First hole band in a continuum model of twisted bilayer MoTe₂ at 2.5°, with a 20 meV bias

Take a moiré period of 8.1 nm and a mass of 0.6 mₑ, rounded so that a wave p = (h, j), in reciprocal vectors 60° apart, costs 51|p|² = 51(h² + hj + j²) meV. Summing over g = (1, 0), (−1, 1), (0, −1), and with illustrative couplings, one valley's holes see −10 Σ cos(g·r + 108°) + 10 in layer 1 and −10 Σ cos(g·r − 108°) − 10 in layer 2. Tunnelling out of layer 2 multiplies by −6 Σ exp(iq·r), over q = (−1/3, −1/3), (2/3, −1/3), (−1/3, 2/3). Bloch vector k has p = k + G + K in layer 1 and k + G − K in layer 2, with K = (1/3, 1/3). G is any reciprocal vector. With bands E₁(k) ≤ E₂(k) ≤ …, bound the first one's width W and the gap Δ = min E₂ − max E₁, and test whether the band is topological.

Bounds not marked as approximate are rounded outwards (lower ones down, upper ones up), scaled squared distances up and margins down. Percentages and bounds on W and Δ come from the printed numbers.

The potential is at least −39.4 and the tunnelling at most 18 in norm, so H ≥ 51|p|² − 57.4. Using that on the waves beyond a cutoff, in the Schur complement, gives a lower matrix to set against Ritz's. At Γ and ±K, combine each wave with its turns by 120°, which takes (1, 0) to (−1, 1), and by 240°, weighted by 1, ωᵐ and ω²ᵐ, with ω = exp(2πi/3). H conserves this rotation index m, and the waves with |p|² ≤ 1/3 give these small matrices:

k | m | layer: diagonal entry | size of coupling | lowest level ≤ | with more waves
Γ | 0 | 1: 17 + 10 − 10 cos 108° ≈ 30.09; 2: 17 − 10 − 10 cos 108° ≈ 10.09 | 12 | 4.47 | [3.78, 3.79]
Γ | 1 | 1: 17 + 10 − 10 cos 228° ≈ 33.69; 2: 17 − 10 − 10 cos 228° ≈ 13.69 | 6 | 12.03 | [9.31, 9.32]
Γ | 2 | 1: 17 + 10 − 10 cos 348° ≈ 17.22; 2: 17 − 10 − 10 cos 348° ≈ −2.78 | 6 | −4.44 | [−6.17, −6.16]
K | 0 | 1: 17 + 10 − 10 cos 108° ≈ 30.09; 2: −10 | 6√3 | −12.53 | [−15.28, −15.27]
K | 1 | 1: 17 + 10 − 10 cos 348° ≈ 17.22 | – | 17.22 | [13.29, 13.30]
K | 2 | 1: 17 + 10 − 10 cos 228° ≈ 33.691 | – | 33.70 | [25.18, 25.19]
−K | 0 | 1: 10; 2: 17 − 10 − 10 cos 108° ≈ 10.09 | 6√3 | −0.34 | [−1.82, −1.81]
−K | 1 | 2: 17 − 10 − 10 cos 348° ≈ −2.78 | – | −2.78 | [−5.72, −5.71]
−K | 2 | 2: 17 − 10 − 10 cos 228° ≈ 13.691 | – | 13.70 | [10.47, 10.48]

In the whole zone |k| ≤ 1/√3, and one lower matrix serves for all levels below 15 if the omitted waves lie higher:

waves | omitted waves at least | upper − lower for E₁ and E₂ at the corners
24 | 51(√(13/3) − 1/√3)² − 57.4 ≈ 58 | up to about 0.49
42 | 51(√(19/3) − 1/√3)² − 57.4 ≈ 134 | up to about 0.0081

The rotations and a mirror with complex conjugation leave 1/6 of the zone, a triangle with corners Γ = (0, 0), K′ = (2/3, −1/3) and K = (1/3, 1/3) (K′ is equivalent to −K). Cut it into cells, and let μ ≤ E₁ be the lower matrix's least eigenvalue. For any point c, μ − 51|k − c|² is concave in k, so its least value at the corners bounds the whole cell. With rounded entries, four triangles give E₁ ≥ −15.85:

corners | μ there | c | 51 × squared distance to c | least difference
Γ, (1/3, −1/6), (1/6, 1/6) | −6.17, −7.71, −11.79 | (0.17, 0.16) | 4.17, 4.09, 0.01 | −11.80
(1/6, 1/6), (1/3, −1/6), K | −11.79, −7.71, −15.28 | (0.33, 0.23) | 2.10, 7.96, 0.57 | −15.85
(1/3, −1/6), (1/2, 0), K | −7.71, −11.83, −15.28 | (0.33, 0.23) | 7.96, 2.18, 0.57 | −15.85
(1/3, −1/6), K′, (1/2, 0) | −7.71, −5.73, −11.83 | (1/2, 0) | 4.25, 4.25, 0 | −11.96

From above, freeze each cell's lowest state at its centre. Its energy is convex in k, so the corners prove E₁ ≤ −3.44:

corners | frozen state's energy there
Γ, (1/3, −1/6), (1/6, 1/6) | −3.65, −6.26, −9.98
(1/6, 1/6), (1/3, −1/6), K | −11.67, −4.36, −14.49
(1/3, −1/6), (1/2, 0), K | −4.38, −11.71, −14.47
(1/3, −1/6), K′, (1/2, 0) | −6.22, −3.44, −10.20

E₂ is bounded from below like E₁, after adding to the lower matrix a large multiple of the projector on the centre's lowest state, which has rank one. Conversely, E₁ ≤ −15.273 at K, E₁ ≥ −5.718 at −K and E₂ ≤ −1.819 at −K, so Δ ≤ 3.899 and W ≥ 9.555. The slack is the distance to that, as a share of it. Now bisect the worst cell repeatedly, each half keeping its parent's bound if that is better. Here the corner values and distances aren't rounded.

triangles, at most | min E₁ ≥ | max E₁ ≤ | min E₂ ≥ | W ≤ | slack | time
4 | −15.81 | −3.44 | −2.56 | 12.37 | 29% | 0.1 s
16 | −15.28 | −5.32 | −1.83 | 9.96 | 4.2% | 0.5 s
64 | −15.277 | −5.713 | −1.822 | 9.564 | 0.094% | 0.9 s

So 9.555 ≤ W ≤ 9.564 and 3.891 ≤ Δ ≤ 3.899 meV. The band is isolated, with Δ/W ≥ 0.40, and has m = 2, 0 and 1 at Γ, K and −K. Up to sign, their sum is the Chern number modulo 3, so that is a multiple of 3, perhaps zero.

As the bias (half of which is added to layer 1, and half taken from the last layer) varies from its 20 meV, these are the lowest state's m and the least margin by which it lies below the next:

bias | Γ | K | −K
0 | 2, by 7.0 | 0, by 10 | 0, by 10
5 | 2, by 7.4 | 0, by 15 | 0, by 6.4
15 | 2, by 9.2 | 0, by 24 | 1, by 0.93
40 | 2, by 11 | 0, by 44 | 1, by 9.9
80 | 2, by 12 | 0, by 45 | 1, by 12

So bands 1 and 2 touch at −K between 5 and 15.